# A lower bound that keeps the on-site repulsion, by freezing one spin at a time: the π electrons of the radical [CH2]C(=O)F with its C1–C2 bond stretched to 1.60 Å

The radical C₂H₂FO (SMILES [CH2]C(=O)F, with its heavy atoms numbered from the left), with its C1–C2 bond stretched from 1.41 to 1.60 Å. Bond lengths in Å: C2–O 1.20. We keep 5 electrons in 4 atom-centred combinations of ROHF/6-31G* orbitals of the doublet, and freeze the other 26. They are 1 = p(C1), 2 = p(C2), 3 = p(O), 4 = p(F). Only the Coulomb integrals (pp|qq) are kept, and the mean field of the others is included in h.

H = Σ h_pq E_pq + ½ Σ (pq|rs) (E_pq E_rs − δ_qr E_ps), where E_pq = a†_p↑ a_q↑ + a†_p↓ a_q↓. It is defined by these rounded integrals, in millihartree, with h_pq = h_qp and (pq|rs) = (qp|rs) = (rs|pq). Any others are zero.
h11 = −1296, h22 = −1802, h33 = −1819, h44 = −2298, h12 = −101, h13 = 24, h14 = 8, h23 = −175, h24 = −118, h34 = 17
(11|11) = 573, (11|22) = 293, (11|33) = 201, (11|44) = 206, (22|22) = 658, (22|33) = 385, (22|44) = 348, (33|33) = 814, (33|44) = 234, (44|44) = 913

Proved bounds are rounded outwards, gaps and percentages come from the printed bounds, and a number after “at most” is rounded up. Means, estimates and other approximate numbers below are rounded one at a time, so a list of them can miss its exact total in the last digit, and one that shows as zero may just be small.

The aim is to bound the lowest energy E of 5 electrons from below, by an argument whose matrices have only one row for each orbital. Write n1 = E_11, T12 = E_12 + E_21 and so on, and |A|² = A†A.

## A trial state

For an upper bound use a Gutzwiller state ψ. Start from the determinant with these molecular orbitals, given as unnormalized combinations of orbitals 1 to 4:
two electrons in each of (1, 7, −4, 50) and (10, 23, 50, 0)
one up electron in (50, 10, −14, −3)
Expand it in occupations of the original orbitals, and multiply each term by g_p for every doubly occupied p, with g = (0.4, 0.9, 0.5, 0.65).
Summing exactly over its 24 determinants gives, for the occupations and the main hops,
⟨n1⟩ ≈ 0.95, ⟨n2⟩ ≈ 0.75, ⟨n3⟩ ≈ 1.38, ⟨n4⟩ ≈ 1.92, ⟨T12⟩ ≈ 0.55, ⟨T23⟩ ≈ 1.63, ⟨T24⟩ ≈ 0.62
The one-electron part of H has the mean −9928.37 and the repulsion 3466.93, both rounded up, so E ≤ −6461.4.

## Dropping the fluctuations

Measure the charges from round values near their means, δn = n − (1, 0.7, 1.4, 1.9), and let W = ½ Σ (pp|qq) δn_p δn_q, summed over all p and q. Then
H − W = −5233.875 − 131.6 n1 − 177.2 n2 − 171.3 n3 − 242.6 n4 − 101 T12 + 24 T13 + 8 T14 − 175 T23 − 118 T24 + 17 T34
Call the matrix of this one-electron operator F. Its eigenvalues, rounded down and checked exactly, are −402.5, −235.5, −159.2 and 74.3. The Coulomb matrix (pp|qq) is positive definite, so dropping W and filling the lowest levels gives Onsager's bound, E ≥ −5233.875 − 2·402.5 − 2·235.5 − 159.2 = −6669.075.

That is about 207.7 below the upper bound, and ⟨W⟩ in ψ accounts for 155.4 of it, because hopping keeps the charges fluctuating:
⟨δn1²⟩ ≈ 0.07, ⟨δn2²⟩ ≈ 0.37, ⟨δn3²⟩ ≈ 0.31, ⟨δn4²⟩ ≈ 0.07

## How much on-site repulsion can be kept

The next argument can handle on-site terms ½ u_p δn_p², so take as much of them out of W as leaves the rest a sum of squares. Then Σ u_p c_p² can't exceed Σ (pp|qq) c_p c_q for any charges c that add up to zero. The tightest limits from moving one charge between two orbitals, along with the tightest for each orbital, are
u1 + u2 ≤ 645, u2 + u3 ≤ 702, u2 + u4 ≤ 875
W is smallest on a pattern of charges near c = (−2, 5, −2, −1), which gives the limit 4 u1 + 25 u2 + 4 u3 + u4 ≤ 9239.
Each unit of u_p gains about ½ ⟨δn_p²⟩, and the estimates here use unrounded values. Equal values can go up to about 272, for an estimated gain of 111. By this estimate, it is better to spend where the fluctuation is largest for its coefficient in these limits. Within the limits from every possible c, we maximize a weighted sum of the √(u_p + ū), where ū is the limit for equal values. We try weighting by the fluctuations, and then by how fast each u_p raises the next argument's bound, and keep the u with the higher bound. Tuning numerically gives
u = (440, 192, 496, 592), with an estimated gain of 149.
With these values, the rest of W is smallest on a pattern of charges near c = (0, 3, −2, −1), which gives the limit 9 u2 + 4 u3 + u4 ≤ 4319.
The δn add up to zero, so eliminate δn4 from W′ = W − ½ Σ u_p δn_p² and complete the square in each of the others in turn. The weights are about 21, 2.6 and 1.0, all positive, so W′ ≥ 0, and dropping it leaves a Hubbard model.

## Freezing one spin at a time

Let z_p = n_p − 1 and s_pσ = 2 a†_pσ a_pσ − 1, which is ±1. Then ½ u_p z_p² = Δ_p (1 + s_p↑ s_p↓), with Δ = u/4. Following Langer and Mattis, give half of this interaction to each spin. The up electrons then move in a potential ±Δ_p that the down electrons set:
K↑ = Σ M_pq (a†_p↑ a_q↑ − ½ δ_pq), with M_pq = f_pq + δ_pq Δ_p s_p↓,
and likewise for K↓. Off the diagonal, f = F. On it, f_pp = F_pp − u_p z̄_p − μ − v_p, where z̄ = z − δn is roughly the mean of z, and μ is a chemical potential, which is tuned, and usually puts zero between the filled and empty eigenvalues of f, or near a half-filled one. The terms v_p z_p are held back to cancel ones that the squares will produce, so v is adjusted to match those, both before and after the squares are rounded. Take
Δ = (110, 48, 124, 148)
z̄ = (0, −0.3, 0.4, 0.9)
μ = −177
v = (8.4, 12.4, −58.7, −134.4)
Then f has the diagonal (37, 45, −134, −464). The constant gains tr F + Σ Δ + ½ Σ u z̄² + μ Σ z, and becomes −5233.875 − 722.7 + 430 + 288.08 − 177 = −5415.495. So
H ≥ K↑ + K↓ − 5415.495 + 8.4 z1 + 12.4 z2 − 58.7 z3 − 134.4 z4

For two vectors χ and φ, let C = Σ χ_p a_p↑ and B = Σ (Mφ)_p a_p↑. The s_p↓ commute with every a_q↑, so B†B + BB† is just |Mφ|², and the terms with six fermion operators cancel between these two squares:
|wC + B|² + |wC† − B†|² = w² |χ|² + |Mφ|² + w ([C†, B] + [B†, C])
If the χ and φ run over dual bases, the commutators add up to 4K↑. Since s² = 1, |Mφ|² = φ·Qφ + 2 Σ Δ_p φ_p (fφ)_p s_p↓, where Q = f² + Δ². So, dividing by 4w and adding the two spins,
K↑ + K↓ ≥ −Σ (w |χ|² + φ·Qφ/w)/2 − Σ r_p z_p, with r_p = Δ_p Σ φ_p (fφ)_p/w,
where the unlabelled sums run over the basis, and each member has its own w > 0. Call the first sum the cost. The lower triangle of Q, rounded, is
1: 24310
2: −13426, 59079
3: 15483, 11145, 64822
4: 8910, 45659, 10676, 251477

## Choosing the basis

The simplest choice makes χ = φ each orbital in turn, with w = √Q_pp. The cost is then about 156 + 243 + 255 + 501 = 1155, which would give about −6570 if the terms in z still cancelled. That wastes the off-diagonal part of Q. Replacing the basis vector φ⁽ᵏ⁾ by φ⁽ᵏ⁾ − x φ⁽ʲ⁾, and χ⁽ʲ⁾ by χ⁽ʲ⁾ + x χ⁽ᵏ⁾, keeps the bases dual. To second order it is best at x = Q_jk/(w_j (w_j + w_k)), where it gains Q_jk²/(2 w_j w_k (w_j + w_k)). These are the pairs with a Q_jk that is not rounded to zero, or the twelve largest if there are more, worked out from the unrounded Q.

| j, k | x | estimated gain |
| --- | --- | --- |
| 1, 2 | −0.22 | 6.0 |
| 1, 3 | 0.24 | 7.4 |
| 1, 4 | 0.09 | 0.8 |
| 2, 3 | 0.09 | 2.0 |
| 2, 4 | 0.25 | 11.5 |
| 3, 4 | 0.06 | 0.6 |

No basis can bring the cost below the trace of √Q, which is about 1119. That is reached when Σ w χχᵀ = √Q, so take the χ from completing squares in √Q, which to first order gives the x above. We choose the basis before the last adjustment of v, and so with a Q slightly different from the one shown. The dual vectors φ form a triangular matrix. Round it to one decimal, move entries below its diagonal by 0.1 where that lowers the cost, and drop those that gain almost nothing. The χ are then the exact duals of the φ, and are shown rounded. Each w is near √(φ·Qφ/|χ|²), and each cost (w |χ|² + φ·Qφ/w)/2 is rounded up.

| φ | χ | φ·Qφ | w | cost |
| --- | --- | --- | --- | --- |
| (1, 0, 0, 0) | (1, −0.3, 0.34, 0.11) | 24310 | 141 | 172.1 |
| (0.3, 1, 0, 0) | (0, 1, 0.2, 0.3) | 53211 | 217 | 245.3 |
| (−0.4, −0.2, 1, 0) | (0, 0, 1, 0) | 52082 | 228 | 228.3 |
| (−0.2, −0.3, 0, 1) | (0, 0, 0, 1) | 225196 | 475 | 474.6 |

They give r ≈ (8.1, 12.7, −59.1, −134.0). Since |z_p| ≤ 1, what is left of Σ (v_p − r_p) z_p is at least −1.4. Hence
E ≥ −5415.495 − 172.1 − 245.3 − 228.3 − 474.6 − 1.4 = −6537.195
which closes 64% of the gap between Onsager's bound and the upper bound.

## Where the slack is

The lower bound is at most 75.8 below the upper bound. Evaluating each nonnegative part in ψ shows where that slack lies.

| part | slack |
| --- | --- |
| W′, the repulsion that was dropped | 6.7 |
| the squares of the first row | 10.8 |
| the squares of the second row | 6.8 |
| the squares of the third row | 20.9 |
| the squares of the fourth row | 29.1 |
| rounding, and the leftover terms in z | 1.5 |

## Result

So, rounding outwards, −6537.2 ≤ E ≤ −6461.4 is proved for this Hamiltonian. The window is 75.8 millihartree wide. Diagonalizing in floating point gives E ≈ −6462.6, which isn't part of the proof.

# The same method for the π electrons of pentalene

Pentalene (C₈H₆, SMILES C1=CC2=CC=CC2=C1, with its heavy atoms numbered from the left). Bond lengths in Å: C1–C2, C3–C4, C5–C6, C7–C8 1.35. We keep 8 electrons in 8 atom-centred combinations of RHF/6-31G orbitals, and freeze the other 46. They are 1 = p(C1), 2 = p(C2), 3 = p(C3), 4 = p(C4), 5 = p(C5), 6 = p(C6), 7 = p(C7), 8 = p(C8). Only the Coulomb integrals (pp|qq) are kept, and the mean field of the others is included in h.

H = Σ h_pq E_pq + ½ Σ (pq|rs) (E_pq E_rs − δ_qr E_ps), where E_pq = a†_p↑ a_q↑ + a†_p↓ a_q↓. It is defined by these rounded integrals, in units of 10 millihartree, with h_pq = h_qp and (pq|rs) = (qp|rs) = (rs|pq). Any others are zero.
h11 = −184, h22 = −190, h33 = −219, h44 = −191, h55 = −184, h66 = −190, h77 = −219, h88 = −191, h12 = −15, h18 = −12, h23 = −13, h24 = 2, h28 = 1, h34 = −15, h37 = −13, h45 = −12, h46 = 1, h48 = 1, h56 = −15, h67 = −13, h68 = 2, h78 = −15
(11|11) = 62, (11|22) = 33, (11|33) = 22, (11|44) = 14, (11|55) = 12, (11|66) = 14, (11|77) = 22, (11|88) = 31, (22|22) = 63, (22|33) = 31, (22|44) = 19, (22|55) = 14, (22|66) = 14, (22|77) = 21, (22|88) = 21, (33|33) = 64, (33|44) = 33, (33|55) = 22, (33|66) = 21, (33|77) = 32, (33|88) = 22, (44|44) = 63, (44|55) = 31, (44|66) = 21, (44|77) = 22, (44|88) = 15, (55|55) = 62, (55|66) = 33, (55|77) = 22, (55|88) = 14, (66|66) = 63, (66|77) = 31, (66|88) = 19, (77|77) = 64, (77|88) = 33, (88|88) = 63

The aim is to bound the lowest energy E of 8 electrons from below, by an argument whose matrices have only one row for each orbital.

## A trial state

For an upper bound use a Gutzwiller state ψ. Start from the determinant with these molecular orbitals, given as unnormalized combinations of orbitals 1 to 8:
two electrons in each of (−5, 10, 44, 50, 4, −8, 8, −5), (4, −8, 8, −5, −5, 10, 44, 50), (50, 48, 5, −8, 1, 0, −5, 7) and (1, 0, −5, 7, 50, 48, 5, −8)
Expand it in occupations of the original orbitals, and multiply each term by g_p for every doubly occupied p, with g = (0.6, 0.7, 0.8, 0.55, 0.6, 0.7, 0.8, 0.55).
Summing exactly over its 4900 determinants gives, for the occupations and the main hops,
⟨n1⟩ ≈ 0.98, ⟨n2⟩ ≈ 1.04, ⟨n3⟩ ≈ 1.01, ⟨n4⟩ ≈ 0.97, ⟨n5⟩ ≈ 0.98, ⟨n6⟩ ≈ 1.04, ⟨n7⟩ ≈ 1.01, ⟨n8⟩ ≈ 0.97, ⟨T12⟩ ≈ 1.72, ⟨T18⟩ ≈ 0.42, ⟨T23⟩ ≈ 0.50, ⟨T34⟩ ≈ 1.66, ⟨T37⟩ ≈ 0.56, ⟨T45⟩ ≈ 0.42, ⟨T56⟩ ≈ 1.72, ⟨T67⟩ ≈ 0.50, ⟨T78⟩ ≈ 1.66
The one-electron part of H has the mean −1700.862 and the repulsion 682.131, both rounded up, so E ≤ −1018.73.

## Dropping the fluctuations

Measure the charges from round values near their means, δn = n − (1, 1, 1, 1, 1, 1, 1, 1), and let W = ½ Σ (pp|qq) δn_p δn_q, summed over all p and q. Then
H − W = −891 − 5 n1 − 5.5 n2 − 4 n3 − 4.5 n4 − 5 n5 − 5.5 n6 − 4 n7 − 4.5 n8 − 15 T12 − 12 T18 − 13 T23 + 2 T24 + T28 − 15 T34 − 13 T37 − 12 T45 + T46 + T48 − 15 T56 − 13 T67 + 2 T68 − 15 T78
Its eigenvalues, rounded down and checked exactly, are −35.18, −24.98, −18.72, −11.98, −5.89, 13.45, 22.03 and 23.22. The Coulomb matrix (pp|qq) is positive definite, so dropping W and filling the lowest levels gives Onsager's bound, E ≥ −891 − 2·35.18 − 2·24.98 − 2·18.72 − 2·11.98 = −1072.72.

That is about 53.99 below the upper bound, and ⟨W⟩ in ψ accounts for 42.29 of it, because hopping keeps the charges fluctuating:
⟨δn1²⟩ ≈ 0.31, ⟨δn2²⟩ ≈ 0.32, ⟨δn3²⟩ ≈ 0.35, ⟨δn4²⟩ ≈ 0.32, ⟨δn5²⟩ ≈ 0.31, ⟨δn6²⟩ ≈ 0.32, ⟨δn7²⟩ ≈ 0.35, ⟨δn8²⟩ ≈ 0.32

## How much on-site repulsion can be kept

The next argument can handle on-site terms ½ u_p δn_p², so take as much of them out of W as leaves the rest a sum of squares. Then Σ u_p c_p² can't exceed Σ (pp|qq) c_p c_q for any charges c that add up to zero. The tightest limits from moving one charge between two orbitals, along with the tightest for each orbital, are
u1 + u2 ≤ 59, u1 + u8 ≤ 63, u3 + u4 ≤ 61, u3 + u7 ≤ 64, u4 + u5 ≤ 63, u5 + u6 ≤ 59, u7 + u8 ≤ 61
W is smallest on a pattern of charges near c = (0, −1, 2, −1, 0, 1, −2, 1), which gives the limit u2 + 4 u3 + u4 + u6 + 4 u7 + u8 ≤ 274.
Equal values can go up to about 22.7, for an estimated gain of 29.9. Tuning numerically gives
u = (23, 23, 22, 23, 23, 23, 22, 23), with an estimated gain of 29.9.
The δn add up to zero, so eliminate δn8 from W′ = W − ½ Σ u_p δn_p² and complete the square in each of the others in turn. The weights are about 8.5, 6.0, 4.8, 6.6, 6.1, 2.4 and 0.49, all positive, so W′ ≥ 0, and dropping it leaves a Hubbard model.

## Freezing one spin at a time

Take
Δ = (5.75, 5.75, 5.5, 5.75, 5.75, 5.75, 5.5, 5.75)
z̄ = (0, 0, 0, 0, 0, 0, 0, 0)
μ = −8
v = (0.1, 0, −0.3, 0.2, −0.1, −0.4, −0.3, 0.1)
Then f has the diagonal (2.9, 2.5, 4.3, 3.3, 3.1, 2.9, 4.3, 3.4). The constant gains tr F + Σ Δ + ½ Σ u z̄² + μ Σ z, and becomes −891 − 38 + 45.5 = −883.5. So
H ≥ K↑ + K↓ − 883.5 + 0.1 z1 − 0.3 z3 + 0.2 z4 − 0.1 z5 − 0.4 z6 − 0.3 z7 + 0.1 z8

The lower triangle of Q, rounded, is
1: 410
2: −93, 438
3: 195, −118, 612
4: −42, 208, −140, 419
5: 0, −24, 180, −92, 412
6: −24, 4, 154, 188, −102, 440
7: 180, 154, −112, 167, 195, −124, 612
8: −91, 188, 167, 11, −42, 209, −142, 420

## Choosing the basis

The simplest choice makes χ = φ each orbital in turn, with w = √Q_pp. The cost is then about 20.3 + 20.9 + 24.7 + 20.5 + 20.3 + 21.0 + 24.7 + 20.5 = 172.9, which would give about −1056.4 if the terms in z still cancelled. That wastes the off-diagonal part of Q. These are the pairs with a Q_jk that is not rounded to zero, or the twelve largest if there are more, worked out from the unrounded Q.

| j, k | x | estimated gain |
| --- | --- | --- |
| 1, 3 | 0.21 | 0.84 |
| 1, 7 | 0.20 | 0.72 |
| 2, 4 | 0.24 | 1.21 |
| 2, 7 | 0.16 | 0.50 |
| 2, 8 | 0.22 | 0.99 |
| 3, 5 | 0.16 | 0.72 |
| 3, 6 | 0.14 | 0.50 |
| 3, 8 | 0.15 | 0.61 |
| 4, 6 | 0.22 | 0.99 |
| 4, 7 | 0.18 | 0.61 |
| 5, 7 | 0.21 | 0.84 |
| 6, 8 | 0.24 | 1.22 |

No basis can bring the cost below the trace of √Q, which is about 155.3. That is reached when Σ w χχᵀ = √Q, so take the χ from completing squares in √Q, which to first order gives the x above.

| φ | χ | φ·Qφ | w | cost |
| --- | --- | --- | --- | --- |
| (1, 0, 0, 0, 0, 0, 0, 0) | (1, −0.1, 0.31, −0.06, −0.1, 0, 0.23, −0.15) | 410.5 | 19 | 22.16 |
| (0.1, 1, 0, 0, 0, 0, 0, 0) | (0, 1, −0.1, 0.31, −0.061, 0.006, 0.192, 0.295) | 424 | 19 | 22.88 |
| (−0.3, 0.1, 1, 0, 0, 0, 0, 0) | (0, 0, 1, −0.1, 0.31, 0.2, −0.19, 0.26) | 518 | 20 | 25.45 |
| (0, −0.3, 0.1, 1, 0, 0, 0, 0) | (0, 0, 0, 1, −0.1, 0.42, 0.208, −0.164) | 319 | 16 | 20.03 |
| (0.2, 0, −0.3, 0.1, 1, 0, 0, 0) | (0, 0, 0, 0, 1, −0.2, 0.52, −0.16) | 344.3 | 16 | 21.45 |
| (0.1, 0.1, −0.3, −0.4, 0.2, 1, 0, 0) | (0, 0, 0, 0, 0, 1, −0.1, 0.3) | 238.6 | 15 | 16.21 |
| (−0.4, −0.1, 0.3, −0.3, −0.5, 0.1, 1, 0) | (0, 0, 0, 0, 0, 0, 1, 0) | 226.6 | 15 | 15.06 |
| (0.2, −0.4, −0.2, 0.3, 0.1, −0.3, 0, 1) | (0, 0, 0, 0, 0, 0, 0, 1) | 157.7 | 13 | 12.57 |

They give r ≈ (0.101, 0.058, −0.266, 0.180, −0.104, −0.394, −0.330, 0.133). Since |z_p| ≤ 1, what is left of Σ (v_p − r_p) z_p is at least −0.19. Hence
E ≥ −883.5 − 22.16 − 22.88 − 25.45 − 20.03 − 21.45 − 16.21 − 15.06 − 12.57 − 0.19 = −1039.5
which closes 62% of the gap between Onsager's bound and the upper bound.

## Where the slack is

The lower bound is at most 20.77 below the upper bound.

| part | slack |
| --- | --- |
| W′, the repulsion that was dropped | 12.40 |
| the squares of the first row | 0.86 |
| the squares of the second row | 0.70 |
| the squares of the third row | 1.15 |
| the squares of the fourth row | 0.84 |
| the squares of the fifth row | 0.87 |
| the squares of the sixth row | 0.84 |
| the squares of the seventh row | 1.56 |
| the squares of the eighth row | 1.33 |
| rounding, and the leftover terms in z | 0.23 |
| rounding of the total and of the rows above | −0.01 |

## Result

So −1039.50 ≤ E ≤ −1018.73 is proved for this Hamiltonian. The window is 20.77 wide (about 208 millihartree). Diagonalizing in floating point gives E ≈ −1021.01, which isn't part of the proof.